Temple's bound with a proved gap for a 15-site piece of the square lattice in the Hubbard model

The sites, with one orbital each, lie on a square grid:

 1   2       3   4
 5   6   7   8   9  10
        11  12  13  14
                15

The 19 nearest-neighbour bonds are 1–2, 3–4, 5–6–7–8–9–10, 11–12–13–14, 1–5, 2–6, 3–8, 4–9, 7–11, 8–12, 9–13, 10–14 and 13–15. The Hamiltonian is H = −t Σ hᵢⱼ + U Σ nᵢ↑nᵢ↓, where hᵢⱼ = Σσ (c†ᵢσ cⱼσ + h.c.) hops along a bond. Here t = 1 and U = 6, so energies are in units of t.

With five electrons and total spin 3/2, this finite lattice model has 17,472 multiplets, with energies E₀ ≤ E₁ ≤ …. We bound E₀ from both sides, using only products of the Hamiltonian with vectors.

Bounds are rounded outwards: lower ones (including Temple's ρ) down, and upper ones (the mean energies) up. Differences and percentages come from the printed numbers.

Temple's inequality says that a state with mean energy m and variance σ² gives E₀ ≥ m − σ²/(ρ − m), provided that m < ρ ≤ E₁. It follows from ⟨(H − E₀)(H − ρ)⟩ ≥ 0. A Ritz value for E₁ is an upper bound, so it can't serve as ρ. But the repulsion is positive, so no level Eⱼ falls as U grows, and at U = 0 all are known. The one-electron levels are ±2.9249, ±2.1932, ±1.6755, ±1.4500, ±0.7761, ±0.3508 and 0 (three times). Listing their occupations from the lowest up, the free quartets begin:

level | occupations | energy
E₀ | 2111 | −11.1685
E₁ | 21101 | −10.4946
E₂ | 1211 | −10.4368
E₃ | 21011 | −10.2691
E₄ | 211001 | −10.0693
E₅ | 1121 | −9.9191

The free E₁ gives ρ = −10.495, but at U = 6 the best trial state has m = −10.2185358, which is above it. So start from E₅ ≥ −9.920 and raise U in steps, with the start and the steps planned from the numerical low spectrum up to the final U. Eⱼ ≥ x means that at most j levels lie below x, so finding i of them in a window under x leaves at most j − i below the window, there and at all larger U. Residuals verify each value to 10⁻⁴ (0.3 s in all, without the planning).

U | known | eigenvalues found below that | conclusion
0.6 | E₅ ≥ −9.920 | −9.9238 | E₄ ≥ −9.924
1.4 | E₄ ≥ −9.924 | −9.9351 | E₃ ≥ −9.936
2.6 | E₃ ≥ −9.936 | −9.9503, −10.0045 | E₁ ≥ −10.005

So ρ = −10.005 is valid at U = 6, whereas such a chain from E₃ or E₄ is estimated to end near −10.33 or −10.13. The trial states are Lanczos vectors grown from the free ground quartet, which has Σ⟨nᵢ↑nᵢ↓⟩ = 0.0004 + 2×0.0008 + 0.0148 + 0.0153 + 0.0051 + 0.0206 + 0.0617 + 0.0603 + 0.0086 + 0.0124 + 0.0364 + 0.0566 + 0.0099 + 0.0018 = 0.3055, and so m ≈ −11.1685 + 6×0.3055. The tridiagonal matrix begins with −9.34, −0.33, −2.88, −0.90, −2.01 on its diagonal and 2.76, 2.55, 3.64, 4.00 beside it. Lehmann's bound is Temple's for the vector of the same Krylov space that makes it highest. Widths are shares of the 0.884 that m gains in all.

Lanczos steps | m ≥ E₀ | σ² | ρ − m | Temple | width | Lehmann | width
0 | −9.335 | 7.64 | −0.670 | no bound | – | no bound | –
1 | −10.116 | 0.482 | 0.111 | −14.5 | 496% | −14.3 | 473%
2 | −10.1879 | 0.139 | 0.1829 | −10.95 | 86% | −10.79 | 68%
3 | −10.206 | 0.0406 | 0.201 | −10.41 | 23% | −10.36 | 17%
4 | −10.21351 | 0.0172 | 0.20851 | −10.297 | 9.4% | −10.265 | 5.8%
6 | −10.2171 | 0.00425 | 0.2121 | −10.238 | 2.4% | −10.2268 | 1.1%
8 | −10.2180 | 0.00125 | 0.2130 | −10.2239 | 0.67% | −10.2206 | 0.29%
10 | −10.21834 | 0.000558 | 0.21334 | −10.2210 | 0.30% | −10.21924 | 0.10%
12 | −10.21848 | 0.000208 | 0.21348 | −10.21946 | 0.11% | −10.21882 | 0.038%
15 | −10.218528 | 0.000031 | 0.213528 | −10.21868 | 0.017% | −10.218589 | 0.0069%
20 | −10.2185358 | 0.0000012 | 0.2135358 | −10.218542 | 0.00070% | −10.218539 | 0.00036%

Taking E₀ ≈ −10.2185358, after three steps the upper bound is off by 0.013 and Temple's by 0.19. The inequality allows the admixed states to sit at ρ, 0.214 above E₀, while their typical excitation energy σ²/(m − E₀) is 0.0406/0.013 ≈ 3.1. The numerical E₁ ≈ −9.736 in place of ρ would narrow Temple's last bracket by a factor of 2.26. Temple's last bound is −10.218542, and Lehmann's best gives −10.218539 ≤ E₀ ≤ −10.2185358. This quartet is nondegenerate, with the next at least 0.2135358 higher.